Ground-state bootstrap of a chain of quartic oscillators

On the whole of ℝ³, with ħ = 1, H = ½(p_x² + p_y² + p_z²) + V and
  V = 0.5(x² + y² + z²) + 0.25(x⁴ + y⁴ + z⁴) + 0.1(y − z)⁴ + 3xy + 0.5x².
Bound the ground energy E₀ on both sides.

Bounds, including derived ones, are rounded outwards (lower ones down, upper ones up). Widths, growth factors and percentages come from the printed numbers, and keep two significant digits.

Expanded, V = 0.25x⁴ + 0.35y⁴ − 0.4y³z + 0.6y²z² − 0.4yz³ + 0.35z⁴ + x² + 3xy + 0.5y² + 0.5z². The ground state is invariant under (x, y, z) → (−x, −y, −z). The partial derivatives of V are
  V_x = x³ + 2x + 3y
  V_y = 1.4y³ − 1.2y²z + 1.2yz² − 0.4z³ + 3x + y
  V_z = −0.4y³ + 1.2y²z − 1.2yz² + 1.4z³ + z
Stationarity, ⟨[H, O]⟩ = 0, gives
  O = xp_x: ⟨p_x²⟩ = ⟨x⁴⟩ + 2⟨x²⟩ + 3⟨xy⟩
  O = yp_y: ⟨p_y²⟩ = 1.4⟨y⁴⟩ − 1.2⟨y³z⟩ + 1.2⟨y²z²⟩ − 0.4⟨yz³⟩ + 3⟨xy⟩ + ⟨y²⟩
  O = zp_z: ⟨p_z²⟩ = −0.4⟨y³z⟩ + 1.2⟨y²z²⟩ − 1.2⟨yz³⟩ + 1.4⟨z⁴⟩ + ⟨z²⟩
  O = xp_y − yp_x: −⟨x³y⟩ + 1.4⟨xy³⟩ − 1.2⟨xy²z⟩ + 1.2⟨xyz²⟩ − 0.4⟨xz³⟩ + 3⟨x²⟩ − ⟨xy⟩ − 3⟨y²⟩ = 0
  O = xp_z − zp_x: −⟨x³z⟩ − 0.4⟨xy³⟩ + 1.2⟨xy²z⟩ − 1.2⟨xyz²⟩ + 1.4⟨xz³⟩ − ⟨xz⟩ − 3⟨yz⟩ = 0
So E₀ = ⟨ε⟩, with ε = 0.75x⁴ + 1.05y⁴ − 1.2y³z + 1.8y²z² − 1.2yz³ + 1.05z⁴ + 2x² + 6xy + y² + z².

Every state has ⟨O†O⟩ ≥ 0, and the ground state also has ⟨O†[H, O]⟩ ≥ 0, as O cannot lower its energy. For O = ∂_x + W, with a polynomial W, these are ⟨P⟩ ≥ 0 and ⟨N⟩ ≥ 0, where
  P = xV_x + W² − W_x, N = ½V_xx − 2WV_x + 0.5|∇W|², and likewise in the other variables.

From below:
  O = ∂_x + 1.4x + 1.1y + 0.1z: P₁ = x⁴ + 3.96x² + 6.08xy + 0.28xz + 1.21y² + 0.22yz + 0.01z² − 1.4
  O = ∂_y + 1.1x + 1.3y − 0.2z: P₂ = 1.4y⁴ − 1.2y³z + 1.2y²z² − 0.4yz³ + 1.21x² + 5.86xy − 0.44xz + 2.69y² − 0.52yz + 0.04z² − 1.3
  O = ∂_z + 0.1x − 0.2y + 1.6z: P₃ = −0.4y³z + 1.2y²z² − 1.2yz³ + 1.4z⁴ + 0.01x² − 0.04xy + 0.32xz + 0.04y² − 0.64yz + 3.56z² − 1.6
  ε − 0.5P₁ − 0.5P₂ − 0.5P₃ = 0.25x⁴ + 0.35y⁴ − 0.4y³z + 0.6y²z² − 0.4yz³ + 0.35z⁴ − 0.59x² + 0.05xy − 0.08xz − 0.97y² + 0.47yz − 0.805z² + 2.15
This equals 0.88 + vᵀGv, where the positive pivots of G's Gaussian elimination show that it is a sum of squares:
  v = (z², yz, y², xz, xy, x², 1), G = [0.35, −0.2, 0.2, 0, −0.008, −0.027, −0.4025; −0.2, 0.2, −0.2, 0.008, −0.013, 0.04, 0.235; 0.2, −0.2, 0.35, 0.013, 0, −0.019, −0.485; 0, 0.008, 0.013, 0.054, −0.04, 0, −0.04; −0.008, −0.013, 0, −0.04, 0.038, 0, 0.025; −0.027, 0.04, −0.019, 0, 0, 0.25, −0.295; −0.4025, 0.235, −0.485, −0.04, 0.025, −0.295, 1.27], pivots ≈ 0.35, 0.086, 0.15, 0.050, 0.0066, 0.24, 0.023
Hence E₀ ≥ 0.88.

From above:
  O = ∂_x + 1.98x + 0.32y − 0.008z: N₄ = −3.96x⁴ − 0.64x³y + 0.016x³z − 6.42x² − 13.16xy + 0.032xz − 1.92y² + 0.048yz + 3.011432
  O = ∂_y + 0.32x + 2.01y − 0.051z: N₅ = −0.896xy³ + 0.768xy²z − 0.768xyz² + 0.256xz³ − 5.628y⁴ + 4.9668y³z − 4.9464y²z² + 1.7304yz³ − 0.0408z⁴ − 1.92x² − 12.7xy + 0.306xz − 1.92y² − 1.098yz + 0.6z² + 2.5725505
  O = ∂_z − 0.008x − 0.051y + 1.89z: N₆ = −0.0064xy³ + 0.0192xy²z − 0.0192xyz² + 0.0224xz³ − 0.0408y⁴ + 1.6344y³z − 4.6584y²z² + 4.6788yz³ − 5.292z⁴ + 0.016xz + 0.6y² − 1.098yz − 1.68z² + 2.2873825
  −ε − 0.24N₄ − 0.22N₅ − 0.28N₆ = 0.2004x⁴ + 0.1536x³y − 0.00384x³z + 0.198912xy³ − 0.174336xy²z + 0.174336xyz² − 0.062592xz³ + 0.199584y⁴ − 0.350328y³z + 0.59256y²z² − 0.490752yz³ + 0.440736z⁴ − 0.0368x² − 0.0476xy − 0.07948xz − 0.2848y² + 0.53748yz − 0.6616z² − 1.92917189
This equals −2.44 + vᵀGv:
  v = (z², yz, y², xz, xy, x², 1), G = [0.440736, −0.245376, 0.11, −0.031296, −0.046, −0.093, −0.3308; −0.245376, 0.37256, −0.175164, 0.133168, −0.065, 0.043, 0.26874; 0.11, −0.175164, 0.199584, −0.022168, 0.099456, −0.084, −0.1424; −0.031296, 0.133168, −0.022168, 0.186, −0.043, −0.00192, −0.03974; −0.046, −0.065, 0.099456, −0.043, 0.168, 0.0768, −0.0238; −0.093, 0.043, −0.084, −0.00192, 0.0768, 0.2004, −0.0184; −0.3308, 0.26874, −0.1424, −0.03974, −0.0238, −0.0184, 0.51082811], pivots ≈ 0.44, 0.24, 0.12, 0.11, 0.084, 0.0091, 0.012
Hence E₀ ≤ 2.44.

Give weight 1 to x, y and z and weight 2 to each momentum. Both conditions, for all O up to a total weight, and stationarity, for products of two such O, form a semidefinite program in the moments. Its least and greatest ⟨H⟩ bound E₀, and its duals are checked exactly. The width between the bounds is relative to the zero-point energy, E₀ − min V ≈ 2.75.

constraints | free moments | lower | upper | width | seconds
⟨V⟩ with position moments only | 21 | −1.0349 | none | — | 0.03
weight 2, without ⟨O†[H, O]⟩ ≥ 0 | 18 | 1.02 | none | — | 0.03
weight 2 (13 operators) | 18 | 1.02 | 2.10 | 0.39 | 0.06
weight 3 (32 operators) | 52 | 1.694 | 1.85 | 0.057 | 0.2
weight 4 (71 operators) | 109 | 1.71222 | 1.732 | 0.0072 | 3
weight 5 (140 operators) | 225 | 1.7124825 | 1.712524 | 1.5×10⁻⁵ | 39

Trial states give E₀ ≤ 2.05 (Hartree product) and E₀ ≤ 1.7124853 (24 oscillator states a variable). The bootstrap's upper bound passes the first at weight 3.

With constraints left out at weight 4, each bound's distance from the opposite end of the best interval, [1.7124825, 1.7124853], grows by the factor in brackets:

restriction | lower | upper
momenta appear in no product | 1.687 (×96) | 2.01 (×15)
no product of two momenta | 1.7105 (×7.5) | 1.758 (×2.3)
no O above weight 2 mixes variables | 1.696 (×62) | 1.808 (×4.9)
⟨O†O⟩ only without momenta | 1.58 (×500) | 1.793 (×4.1)
no O of weight 4 acts on z | 1.7110 (×5.6) | 1.763 (×2.6)

The same constraints bound other means. The further columns are uncertified.

mean of | certified at weight 4 | a loose optimum at weight 2, without ⟨O†[H, O]⟩ ≥ 0 | Hartree product state
x² | [0.627, 0.660] | 1.227 | 0.73
y² | [0.683, 0.720] | 1.35 | 0.80
z² | [0.3341, 0.3364] | 0.38 | 0.34
xy | [−0.495, −0.459] | −1.08 | −0.52
yz | [0.137, 0.149] | 0.28 | 0.16
xz | [−0.120, −0.108] | −0.24 | −0.14
x⁴ | [0.944, 1.012] | 1.505 | 1.10
p_x² | [0.822, 0.848] | 0.70 | 1.01

The loose optimum has ⟨x⁴⟩/⟨x²⟩² = 1.00, as if |x| took a single value, while the true ratio is in [2.16, 2.58]. The covariance of x and y is in [−0.495, −0.459], so they are anticorrelated. A Gaussian with variances 0.25, 0.24 and 0.29, centred at (0.69, −0.74, −0.21), gives E₀ ≤ 2.069, above the best upper bound by 13% of the zero-point energy.